Casimir bounds for Ni₈ as an 8-site fragment of the honeycomb lattice

All 8 sites are Ni²⁺ (s = 1). H = Σ J Sᵢ·Sⱼ over 7 bonds (model values, cm⁻¹):
J = 12 on 1–2, 2–3, 2–5, 3–6, 4–7, 6–7, 7–8
Bound E₀, the lowest of its 6561 energies, by splitting H into solvable pieces.

Bounds are rounded outwards (lower ones down, upper ones up). Gaps, the slack and its shares come from the printed numbers.

If H is a sum of pieces, E₀ is at least the sum of their lowest eigenvalues. S(A) sums the spins on the sites A, so S(A)² = Σ s(s+1) + 2Σ Sᵢ·Sⱼ. Two such spins of sizes a and b, coupled to c (written a ⊗ b → c), have S(A)·S(B) = [c(c+1) − a(a+1) − b(b+1)]/2. Images are under the 8 symmetries generated by (4 8) and (1 4)(2 7)(3 6)(5 8).

Minimizing each bond, E₀ ≥ −7×12×1×(1 + 1) = −168. That would need S₂·S(1,3,5) = −3×2 = −6, below its minimum −4.

A star is a site with some of its neighbours. A linear program shares the couplings among stars:
  12 S₂·S(1,3,5) ≥ −12×1×(3 + 1) = −48; likewise S₇·S(4,6,8)
  12 S₃·S₆ ≥ −12×1×(1 + 1) = −24
So E₀ ≥ −2×48 − 24 = −120.

Any state's mean energy bounds E₀ from above. A collinear state with 2, 4, 6, 8 down satisfies every bond and gives −7×12 = −84. In a coupled state Sᵢ acts as gᵢS(A) (projection theorem), with g = 1 at first. Joining A to B adds the energy K times the product S(A)·S(B), where K = Σ J gᵢgⱼ over the bonds between them:
  Align S(1,3,5) to 3: g = 1/3.
  Align S(4,6,8) to 3: g = 1/3.
  S(1,3,5) with S₂, 3 ⊗ 1 → 2: product (6 − 12 − 2)/2 = −4, K = 3×12×(1/3) = 12, energy −48; g scales by (12 − 4)/6 = 4/3 and −1/3.
  S(1,2,3,5) with S₇, 2 ⊗ 1 → 3: product (12 − 6 − 2)/2 = 2, K = 0, energy 0; g scales by (6 + 2)/12 = 2/3 and 1/3.
  S(1,2,3,5,7) with S(4,6,8), 3 ⊗ 3 → 0: product (0 − 12 − 12)/2 = −12, K = 12×(8/27)×(1/3) + 3×12×(1/3)×(1/3) = 140/27, energy −560/9.
So E₀ ≤ −48 − 560/9 = −992/9, with S = 0.

method | certified E₀ | relative gap to −112.96
7 bonds | ≥ −168.00 | 49%
+ 10 stars | ≥ −120.00 | 6.2%
+ mixtures of S(A)², S(B)², S(A)·S(B) (<0.1 s) | ≥ −120.00 | 6.2%
SDP, ⟨O†O⟩ ≥ 0 for O linear in the spins (10 moments, <0.1 s) | ≥ −168.01 | 49%
SDP, O quadratic (109 moments, 0.1 s) | ≥ −113.33 | 0.33%
collinear | ≤ −84.00 | 26%
coupled | ≤ −110.22 | 2.4%
diagonalization (blocks ≤ 280, <0.1 s) | −112.97 to −112.96 | 0

Uncertified ⟨Sᵢ·Sⱼ⟩, averaged over images, in the ground state (coupled state in brackets): −1.392 (−1.333) on 1–2, −1.139 (−1.333) on 2–3, −1.568 (−1.185) on 3–6. The last split's slack, −112.96 + 120 = 7.04, divides among its pieces by how far their means in that state (from unrounded correlations) exceed their minima:
piece | mean | minimum | share with images
12 S₃·S₆ | −18.82 | −24 | 74%
12 S₂·S(1,3,5) | −47.07 | −48 | 26%

Diagonalization finds S = 0 for the ground state. It puts other total spins, led by 1, above −112.10, so at least 0.86 cm⁻¹ higher.